Charge transfer with three strictly correlated electrons on 7 sites of a square lattice

A finite lattice model has three electrons, at most one per site. The sites are A (2,0), B (3,0), C (0,1), D (1,1), E (2,1), F (3,1), G (2,2):

      A B
  C D E F
      G

The Coulomb pair energy 100/r is rounded to w = 100, 71, 50, 45, 33, 32 at squared distances r² = 1, 2, 4, 5, 9, 10. For 0 ≤ x ≤ 0.8 the mean occupations are ρ = A 0.4, B 0.4, C 0.6, D 0.2, E 0.8 − x, F 0.6, G x. A plan is a mixture of configurations (lists of occupied sites) with these means, and V(x) is the least mean repulsion of any plan.

The pair energies are
    B  C   D   E   F   G
A 100 45  71 100  71  50
B     32  45  71 100  45
C        100  50  33  45
D            100  50  71
E                100 100
F                     71

Lower bounds. For a potential u on the sites, let c be the least of repulsion minus summed u over the 35 configurations. Averaging over a plan gives V(x) ≥ c + Σ u_i ρ_i(x), a line of slope u_G − u_E. Each u below is optimal at the stated x, and a configuration that attains c is in brackets.
1. At x = 0, u = (88, 63, 0, 63, 142, 93, 63) has c = 192 − 244 = −52 (ADF) and Σuρ = 242.4 − 79x, so V ≥ 190.4 − 79x.
2. At x = 0.8, u = (43, 43, 0, 39, 74, 70, 43) has c = 149 − 113 = 36 (ACF) and Σuρ = 143.4 − 31x, so V ≥ 179.4 − 31x.
3. Lines 1 and 2 cross at x ≈ 0.23, where u = (44, 43, 0, 43, 78, 73, 43) has c = 149 − 117 = 32 (ACF) and Σuρ = 149.6 − 35x, so V ≥ 181.6 − 35x.
4. Lines 2 and 3 cross at x = 0.55, where u = (43, 43, 0, 42, 77, 73, 43) has c = 149 − 116 = 33 (ACF) and Σuρ = 148.2 − 34x, so V ≥ 181.2 − 34x.

Upper bounds. At both ends, and wherever the highest line changes, a plan attains it:
x = 0: 0.4 BCE + 0.2 ADF + 0.2 AEF + 0.2 CEF costs 0.4·153 + 0.2·192 + 0.2·271 + 0.2·183 = 190.4.
Lines 1 and 3, x = 8.8/44 = 0.2: 0.4 BCE + 0.2 ADF + 0.2 AFG + 0.2 CEF costs 0.4·153 + 0.2·192 + 0.2·192 + 0.2·183 = 174.6.
Lines 3 and 4, x = 0.4: 0.2 ACF + 0.2 AFG + 0.2 BCE + 0.2 BDG + 0.2 CEF costs 0.2·149 + 0.2·192 + 0.2·153 + 0.2·161 + 0.2·183 = 167.6.
Lines 4 and 2, x = 1.8/3 = 0.6: 0.2 ACF + 0.2 AFG + 0.2 BCE + 0.2 BDG + 0.2 CFG costs 0.2·149 + 0.2·192 + 0.2·153 + 0.2·161 + 0.2·149 = 160.8.
x = 0.8: 0.2 ACF + 0.2 AFG + 0.2 BCG + 0.2 BDG + 0.2 CFG costs 0.2·149 + 0.2·192 + 0.2·122 + 0.2·161 + 0.2·149 = 154.6.
Mixing neighbouring plans attains it in between, so V is exact throughout. Its greatest sag below its end-to-end chord is 6.85, and relative to that the largest gap was 19% with 2 lines and 2.2% with 3.

At a kink two potentials are optimal, so their difference stops a combination of counts n from fluctuating:
x | slope | in every optimal plan
0.2 | −79 → −35 | 5n(C) − 6n(A) − 11n(E) = −6, and also n(AE) = 1
0.4 | −35 → −34 | n(ADE) = 1
0.6 | −34 → −31 | n(DEF) = 1
For any bias b between −79 and −35, V(x) − bx is least at x = 0.2.